CN¹²⁺ at a bond length of 0.4: a moment bootstrap for the energy, and which identities to add

An electron moves around two fixed nuclei on the z axis: A, of charge 7, at z = −0.2, and B, of charge 6, at z = 0.2. Its distances are a from A and b from B. E is the ground-state energy. In atomic units, without the constant Coulomb energy between A and B,
  H = −∇²/2 + V, with V = −7/a − 6/b.
A large variational calculation gives E ≈ −41.7327 (computed), and the continuum starts at 0. The task is to prove a lower bound without a basis set.

The configurations are |a − b| ≤ 0.4 ≤ a + b. Let c = (a² + b² − 0.16)/(2ab), the cosine of the angle between the directions to A and B. The lowest state is unique and has no nodes, so it is a function of a and b. With Δ = ∇²,
  |∇a|² = 1, |∇b|² = 1, ∇a·∇b = c, Δa = 2/a, Δb = 2/b.

Let ψ be the lowest state, ⟨X⟩ the mean of X with weight |ψ|², and g = ∇ ln ψ. For any function f, ⟨f(H − E)⟩ = 0, which after integrating by parts reads
  ⟨f|g|²/2 + f(V − E) − Δf/4⟩ = 0.
For any vector field Y, integrating by parts gives
  ⟨Y·g + div Y/2⟩ = 0,
where div(h∇v) = ∇h·∇v + hΔv. Here Y and ∇f must stay bounded near the charges, have no jumps, and grow at most like a power, so that no boundary term is left. The bootstrap keeps a few of these identities, forgets that they come from a wave function, and allows any probability distribution of the configuration and of g that satisfies them. The bound is the lowest energy of any allowed distribution. An identity that this distribution already satisfies can't improve it alone. One that it violates may not either, if other distributions tie with it. To prove a bound, add the identities with multipliers, so that f and Y become sums. Completing the square in g gives
  ⟨f(V − E) − Δf/4 + div Y/2 − |Y|²/(2f)⟩ ≤ 0, provided that f ≥ 0.
So if the function in these brackets is nowhere negative with E₀ in place of E, then (E − E₀)⟨f⟩ ≥ 0, and E ≥ E₀. “Proved” means that this was verified rigorously for all configurations by Bernstein subdivision. Proved bounds are rounded down, and the gaps and their percentages come from the bounds and E as printed. Limits are for ε → 0⁺, and a vanishing probability can still add to a mean that is large there. The distributions are rounded, so they meet even the kept identities only to within about 3% of their terms.

Each round scans a list of 18 simple identities for single additions, taking each f with its matching Y. It also looks for groups, by adding all the identities up to some degree and, if they gain, dropping the least useful in turn. It sets aside additions that gain too little, are numerically doubtful, or would bring more than 6 new identities or 17 in all. Of the rest it keeps the one with the largest estimate of ln(old gap/new gap)/(n + 1), even if another has a better bound. Here n is the number of identities added, and the gap is to the computed E. Any other additions shown are picked afterwards, and only if their bounds are worse and don't nearly tie. The tests on the distributions also come afterwards, and play no part in the choice.

Start with (1), (2) and (3):
  (1) f = 1: ⟨|g|²⟩/2 − 7⟨1/a⟩ − 6⟨1/b⟩ − E = 0.
  (2) Y = ∇a: ⟨∇a·g⟩ + ⟨1/a⟩ = 0.
  (3) Y = ∇b: ⟨∇b·g⟩ + ⟨1/b⟩ = 0.
With f = 1 and Y = 7∇a + 6∇b, E ≥ −85 is proved, which leaves a gap of 43 to the computed E.
The allowed distribution with the lowest energy is about this one (computed), which no wave function has:
  probability 1 at a = 0.2, b = 0.6 (on the axis, on the side of A), with g = −7∇a − 6∇b
  probability 11ε at a = 0.4 + ε, b = ε (at B), with g = −7∇a − 6∇b
  probability 8ε at a = ε, b = 0.4 + ε (at A), with g = −7∇a − 6∇b

Round 1. Some of the candidate identities, tested on this distribution with E = −85:
  (4) f = b: ⟨b|g|²⟩/2 − ⟨1/b⟩/2 − 6 − 7⟨b/a⟩ − E⟨b⟩ = 0.
    Here the left side is 50.7 − 6.3 − 6.0 − 43.4 + 51.0 ≈ 46.0.
  (5) Y = a∇b: ⟨a∇b·g⟩ + ⟨a/b⟩ + ⟨c⟩/2 = 0.
    Here the left side is −2.60 + 4.73 + 0.50 ≈ 2.63.
  (6) f = a²: ⟨a²|g|²⟩/2 − 3/2 − 6⟨a²/b⟩ − 7⟨a⟩ − E⟨a²⟩ = 0.
    Here the left side is 3.4 − 1.5 − 11.0 − 1.4 + 3.4 ≈ −7.1.
  (7) Y = a²∇a: ⟨a²∇a·g⟩ + 2⟨a⟩ = 0.
    Here the left side is −0.520 + 0.400 ≈ −0.120.
  (8) Y = a²∇b: ⟨a²∇b·g⟩ + ⟨a²/b⟩ + ⟨ac⟩ = 0.
    Here the left side is −0.52 + 1.83 + 0.20 ≈ 1.51.
  (9) Y = b∇a: ⟨b∇a·g⟩ + ⟨b/a⟩ + ⟨c⟩/2 = 0.
    Here the left side is −7.80 + 6.20 + 0.50 ≈ −1.10.
  (10) Y = b∇b: ⟨b∇b·g⟩ + 3/2 = 0.
    Here the left side is −7.80 + 1.50 ≈ −6.30.
  (11) Y = a∇a: ⟨a∇a·g⟩ + 3/2 = 0.
    Here the left side is −2.60 + 1.50 ≈ −1.10.
  (12) f = a: ⟨a|g|²⟩/2 − ⟨1/a⟩/2 − 7 − 6⟨a/b⟩ − E⟨a⟩ = 0.
    Here the left side is 16.9 − 6.5 − 7.0 − 28.4 + 17.0 ≈ −8.0.
Adding identities to those kept so far would give (computed):
  (6), (7) and (8): E ≥ −47
  (4), (9) and (10): E ≥ −47
  (4), (5) and (11): E ≥ −45
  (5), (11) and (12): E ≥ −47
Keep (4), (5) and (11). Leaving one of them out would give, for example (computed):
  (4) and (5) alone: no gain (meaning under about 1% of what is left to gain)
  (4) and (11) alone: E ≥ −70
With f = 1 + 0.4b and Y = (9.36 − 14a)∇a + (15.6a − 0.04)∇b, E ≥ −44.9 is proved, which leaves a gap of 3.2.
The allowed distribution with the lowest energy is about this one (computed), which no wave function has:
  probability 0.47 at a = 0.139, b = 0.539 (on the axis, on the side of A), with g = −6.1∇a − 1.8∇b
  probability 0.29 at a = 0.09, b = 0.31 (between A and B, on the side of A), with g = −7.21∇a − 1.2∇b
  probability 0.24 at a = 0.495, b = 0.184 (on the side of B), with g = −2.26∇a − 7.16∇b
  probability 0.91ε at a = 0.4 + ε, b = ε (at B), with g = −3.76∇a − 6.2∇b

Round 2. Some of the candidate identities, tested on this distribution with E = −44.9:
  (10) as above.
    Here the left side is −1.84 + 1.50 ≈ −0.34.
  (9) as above.
    Here the left side is −2.85 + 2.91 + 0.17 ≈ 0.23.
Adding identities to those kept so far would give (computed):
  (10): E ≥ −44.6
  (9): E ≥ −43.7
Keep (9). With f = 1 + 1.32b and Y = (7.53 − 12.8a + 10b)∇a + (1.18 + 15a)∇b, E ≥ −43.74 is proved, which leaves a gap of 2.0.
The allowed distribution with the lowest energy is about this one (computed), which no wave function has:
  probability 0.42 at a = 0.416, b = 0.129 (on the side of B), with g = −2.99∇a − 6.34∇b
  probability 0.34 at a = 0.144, b = 0.544 (on the axis, on the side of A), with g = −6.48∇a − 1.94∇b
  probability 0.18 at a = 0.08, b = 0.32 (between A and B, on the side of A), with g = −6.82∇a − 1.7∇b
  probability 0.043 at a = 0.34, b = 0.06 (between A and B, on the side of B), with g = −3.5∇a − 5.82∇b
  probability 0.017 at a = 1.5, b = 1.1 (on the axis, on the side of B), with g = 0.27∇a − 9.66∇b

Round 3. Some of the candidate identities, tested on this distribution with E = −43.74:
  (6) as above.
    Here the left side is 4.13 − 1.50 − 4.19 − 1.95 + 5.43 ≈ 1.92.
  (7) as above.
    Here the left side is −0.758 + 0.556 ≈ −0.202.
  (8) as above.
    Here the left side is −0.945 + 0.698 + 0.094 ≈ −0.153.
  (12) as above.
    Here the left side is 8.3 − 2.9 − 7.0 − 10.5 + 12.2 ≈ 0.1.
  (10) as above.
    Here the left side is −1.83 + 1.50 ≈ −0.33.
Adding identities to those kept so far would give (computed):
  (6), (7) and (8): E ≥ −42.86
  (12): no gain
  (10): E ≥ −43.34
Keep (6), (7) and (8). Leaving one of them out would give, for example (computed):
  (6) and (7) alone: E ≥ −43.65
  (6) and (8) alone: E ≥ −43.03
With f = 1 + 1.592b + 4.7a² and Y = (6.662 + 2.3a + 12b − 9a²)∇a + (1.89 + 5a + 50a²)∇b, E ≥ −42.91 is proved, which leaves a gap of 1.2.
The allowed distribution with the lowest energy is left out, because once rounded it would make an addition that gains look useless.

Round 4. Some of the candidate identities:
  (13) f = ab: ⟨ab|g|²⟩/2 − ⟨a/b⟩/2 − ⟨b/a⟩/2 − 6⟨a⟩ − 7⟨b⟩ − ⟨c⟩/2 − E⟨ab⟩ = 0.
  (14) Y = ab∇a: ⟨ab∇a·g⟩ + 3⟨b⟩/2 + ⟨ac⟩/2 = 0.
  (15) Y = ab∇b: ⟨ab∇b·g⟩ + 3⟨a⟩/2 + ⟨bc⟩/2 = 0.
Adding identities to those kept so far would give (computed):
  (12): E ≥ −42.82
  (13), (14) and (15): E ≥ −42.16
  (10): E ≥ −42.74
Keep (13), (14) and (15). Leaving one of them out would give, for example (computed):
  (13) and (14) alone: E ≥ −42.54
With f = 1 + 0.88b + 2.6a² − 2.4ab and Y = (6.224 − 7.06a + 7b + 4a² + 0.6ab)∇a + (1.679 + 11.4a + 16a² − 22ab)∇b, E ≥ −42.18 is proved, which leaves a gap of 0.45.
One more round was tried, but did not end in a better proved bound.

With 13 identities, the gap is 1.0% of the first one, and 1.1% of the binding energy.